Proving the ground-state spin of a seven-site cluster with 14 bonds as a hopping varies

The seven sites have one orbital each, and the 14 bonds are 1–2, 3–4–5–6–7, 1–3, 1–4, 1–5, 1–6, 1–7, 3–6, 3–7, 4–7 and 5–7. The Hamiltonian is H = −t Σ hᵢⱼ + U Σ nᵢ↑nᵢ↓, where hᵢⱼ = Σσ (c†ᵢσ cⱼσ + h.c.) hops along a bond. Here t = 1 and U = 6, so energies are in units of t.

Let H(λ) be this Hamiltonian with the hopping on 1–3 multiplied by λ. E(S) is the finite model's lowest energy with six electrons and total spin S. Which spin is lowest at each point of 1 ≤ λ ≤ 2.4?

Lower bounds are rounded down, intervals where the spin is proved are rounded inwards, and those that contain a crossing outwards. Percentages come from the printed intervals.

Values on a grid prove nothing in between, but each E is a minimum of functions linear in λ, and so is concave. It therefore lies above the chord through any two lower bounds, between their points, and below the straight line ⟨H(λ)⟩ of any one trial state, whose slope is that state's hopping energy on the scaled bonds per unit λ. The lower bounds below come from verified Cholesky factorizations (the numbers of multiplets are 490 for S = 0 and 588 for S = 1; 1.0 s in all), and the lines from the lowest state at each point, rounded upwards.

λ | E(0) ≥ | line above E(0) | E(1) ≥ | line above E(1) | other spins ≥
1 | −5.7613 | −5.3751 − 0.386λ | −5.6998 | −5.264 − 0.4357λ | −5.2129
1.3 | −5.9241 | −5.0161 − 0.6983λ | −5.8848 | −4.8578 − 0.7899λ | −5.4619
1.5 | −6.0831 | −4.7519 − 0.8873λ | −6.0628 | −4.5896 − 0.982λ | −5.6533
1.7 | −6.2773 | −4.4891 − 1.0518λ | −6.2748 | −4.3506 − 1.1318λ | −5.8613
1.74 | −6.3200 | −4.4365 − 1.0824λ | −6.3206 | −4.3064 − 1.1574λ | −5.9047
1.8 | −6.3863 | −4.3575 − 1.127λ | −6.3911 | −4.2423 − 1.1937λ | −5.9708
2 | −6.6257 | −4.0988 − 1.2634λ | −6.6407 | −4.045 − 1.2977λ | −6.1996
2.4 | −7.1735 | −3.675 − 1.4577λ | −7.1924 | −3.7094 − 1.4512λ | −6.6907

The lines above E(1) from λ = 2 and 2.4 meet at λ ≈ 2.18632, at a height of −6.8822. The nearest rival chord, under E(0), is at −6.8809 there and clears both ends too, so S = 1 on that whole interval. Between λ = 1.7 and 1.74, the chord under E(1) minus the line −4.4891 − 1.0518λ above E(0) goes from 0.00236 to −0.001368, which gives S = 0 from 1.7 up to 1.725. The points were chosen one at a time, each near the middle of a long stretch that was still open. Using every interval's chords and the lines from its two ends, they decide this much:

point added | proved | share of the range left open
1 and 2.4 | S = 0 on (1, 1.09); S = 1 on (2.36, 2.4) | 91%
2 | S = 0 on (1, 1.11); S = 1 on (1.97, 2.4) | 61%
1.5 | S = 0 on (1, 1.18) and (1.38, 1.57); S = 1 on (1.94, 2.4) | 41%
1.8 | S = 0 on (1, 1.18) and (1.38, 1.59); S = 1 on (1.78, 2.4) | 28%
1.3 | S = 0 on (1, 1.59); S = 1 on (1.78, 2.4) | 14%
1.7 | S = 0 on (1, 1.72); S = 1 on (1.76, 2.4) | 2.9%
1.74 | S = 0 on (1, 1.728); S = 1 on (1.737, 2.4) | 0.64%

The singlet and the triplet cross somewhere in 1.728 ≤ λ ≤ 1.737. At λ = 1.74 their lines' slopes are −1.0824 and −1.1574, so raising λ favours the triplet.